Ground-state bootstrap of a loop of three Josephson junctions

Superconducting islands 1 and 2 and the ground, 0, are joined by the junctions 1–0 (area 0.5), 1–2 (area 0.5, flux phase π/2) and 2–0 (area 0.5). A junction of the default area, 1, has capacitance C and Josephson energy 4, in units of e²/2C. A further capacitance C joins each of 1–0 and 2–0. H = 4nᵀc⁻¹n + V, where c is the capacitance matrix in units of C, nⱼ = −i ∂/∂φⱼ counts Cooper pairs, with no cut-off, and
  V = −2 cos φ₁ − 2 cos φ₂ + 2 sin(φ₁ − φ₂).
Bound the ground energy E₀ on both sides.

Bounds, including derived ones, are rounded outwards (lower ones down, upper ones up). Gaps and growth factors come from the printed numbers.

Here c = [2, −0.5; −0.5, 2], so the charging energy is (32n₁² + 16n₁n₂ + 32n₂²)/15. The ground state is invariant under (φ₁, φ₂) → (−φ₂, −φ₁). For an angle θ, write i[H, θ] = 2κm with [θ, m] = i, and V′ = i[m, V]. The stationarity of m sin tθ is the recursion 2κt⟨m cos tθ m⟩ = ⟨V′ sin tθ⟩ − ½κt³⟨cos tθ⟩. For instance, at t = 1:
  θ = φ₁: κ = 32/15, m = n₁ + 0.25n₂, V′ = 2 sin φ₁ + 0.5 sin φ₂ + 1.5 cos(φ₁ − φ₂)
    ⟨m cos θ m⟩ = (60 − 64⟨cos φ₁⟩ + 45⟨sin φ₂⟩ − 60⟨cos 2φ₁⟩ − 15⟨cos(φ₁ + φ₂)⟩ + 15⟨cos(φ₁ − φ₂)⟩ + 45⟨sin(2φ₁ − φ₂)⟩)/256
  θ = φ₁ − φ₂: κ = 3.2, m = 0.5n₁ − 0.5n₂, V′ = sin φ₁ − sin φ₂ + 2 cos(φ₁ − φ₂)
    ⟨m cos θ m⟩ = (5⟨cos φ₁⟩ + 5⟨cos φ₂⟩ − 16⟨cos(φ₁ − φ₂)⟩ − 5⟨cos(2φ₁ − φ₂)⟩ − 5⟨cos(φ₁ − 2φ₂)⟩ + 10⟨sin(2φ₁ − 2φ₂)⟩)/64

For a real periodic F, H is the local energy ε = (H exp F)/exp F plus a positive form in the operators ∂ⱼ − ∂ⱼF. Take
  F = 0.4 cos φ₁ + 0.4 cos φ₂ − 0.4 sin(φ₁ − φ₂)
  ∂₁F = −0.4 sin φ₁ − 0.4 cos(φ₁ − φ₂)
  ∂₂F = −0.4 sin φ₂ + 0.4 cos(φ₁ − φ₂)
  ε = (−224 − 430 cos φ₁ + 96 sin φ₁ − 430 cos φ₂ − 96 sin φ₂ + 64 cos 2φ₁ + 32 cos(φ₁ + φ₂) − 32 cos(φ₁ − φ₂) + 270 sin(φ₁ − φ₂) + 64 cos 2φ₂ − 96 sin(2φ₁ − φ₂) − 96 sin(φ₁ − 2φ₂) − 96 cos(2φ₁ − 2φ₂))/375
A sum of squares proves ε ≥ −2.83, so E₀ ≥ −2.83. With more harmonics,
  F = 0.51 cos φ₁ − 0.06 sin φ₁ + 0.52 cos φ₂ + 0.08 sin φ₂ − 0.41 sin(φ₁ − φ₂) + 0.01 sin(φ₁ − 2φ₂) + 0.02 cos(2φ₁ − 2φ₂)
  ε = (−15909 − 18084 cos φ₁ + 4032 sin φ₁ − 17069 cos φ₂ − 3073 sin φ₂ + 5130 cos 2φ₁ − 1224 sin 2φ₁ + 2700 cos(φ₁ + φ₂) + 96 sin(φ₁ + φ₂) − 2548 cos(φ₁ − φ₂) + 12272 sin(φ₁ − φ₂) + 5292 cos 2φ₂ + 1766 sin 2φ₂ − 1362 cos(2φ₁ − φ₂) − 6369 sin(2φ₁ − φ₂) − 1596 cos(φ₁ − 2φ₂) − 4868 sin(φ₁ − 2φ₂) − 231 cos(2φ₁ − 2φ₂) + 102 sin(2φ₁ − 2φ₂) + 56 cos(φ₁ − 3φ₂) + 364 sin(φ₁ − 3φ₂) + 612 cos(3φ₁ − 2φ₂) − 72 sin(3φ₁ − 2φ₂) + 993 cos(2φ₁ − 3φ₂) − 96 sin(2φ₁ − 3φ₂) − 984 sin(3φ₁ − 3φ₂) − 8 cos(2φ₁ − 4φ₂) + 36 sin(3φ₁ − 4φ₂) + 48 cos(4φ₁ − 4φ₂))/18750
Now ε ≥ −2.45, so E₀ ≥ −2.45.

At level L, an operator O combines products of up to L of V's exponentials, and of up to L − 1 with one nⱼ. Every state has ⟨O†O⟩ ≥ 0, and the ground state is stationary and has ⟨O†[H, O]⟩ ≥ 0 too. The least and greatest ⟨H⟩ that they allow bound E₀, by exactly checked semidefinite duals. The gap is from the lower bound to the best trial energy, relative to the energy gained from V, −E₀ ≈ 2.03.

L | operators | lower, from ⟨O†O⟩ alone | lower | upper | gap | seconds
1 | 9 | −2.45 | −2.32 | none | 0.14 | 0.05
2 | 33 | −2.065 | −2.0336 | −0.89 | 0.0022 | 0.3
3 | 75 | −2.0331 | −2.0292343 | −1.70 | 3.2×10⁻⁶ | 3

Trial states give E₀ ≤ −1.83 (a product state) and E₀ ≤ −2.0292278 (all |nⱼ| ≤ 15). With constraints left out at level 2:

restriction | lower | distance from the best trial energy grows by
no exponential multiplies an nⱼ | −2.103 | ×17
only multiples of one term's angle | −2.0388 | ×2.2
⟨O†[H, O]⟩ ≥ 0 only at level 1, stationarity kept | −2.061 | ×7.3
no product of two exponentials | −2.084 | ×13
no new operator uses φ₁ − φ₂ | −2.061 | ×7.3

The constraints bound other means too. The last two columns are uncertified.

mean of | certified at level 2, with ⟨H⟩ ≤ the trial energy | an optimum of ⟨O†O⟩ ≥ 0 at level 1 | product state
cos φ₁ | [0.572, 0.593] | 0.60 | 0.61
sin(φ₁ − φ₂) | [−0.512, −0.487] | −0.53 | −0.35
n₁² | [0.319, 0.351] | 0.26 | 0.31
n₁n₂ | [−0.127, −0.111] | −0.091 | 0 within 10⁻⁴
cos(φ₁ − φ₂) | [0.292, 0.313] | 0.32 | 0.29

O = −0.8 cos φ₁ − sin φ₁ + 0.8 cos φ₂ − sin φ₂ has zero mean, ⟨O[H, O]⟩ ≤ 4.971 and ⟨O²⟩ ≥ 1.677, so E₁ − E₀ ≤ 2.965 (diagonalization gives 2.567). With a flux phase of 0 on junction 1–2 instead, level 2 and a trial state put E₀ in [−2.5385, −2.5313], lower by at least 0.502. With a flux phase of π on junction 1–2 instead, level 2 and a trial state put E₀ in [−1.1884, −1.1872], higher by at least 0.840. Second-order perturbation theory gives −2.500, which is provably too low. The harmonic approximation min V + ½Σω, with min V ≈ −5.196 and ω ≈ 3.04, 4.08, gives −1.636, which is provably too high.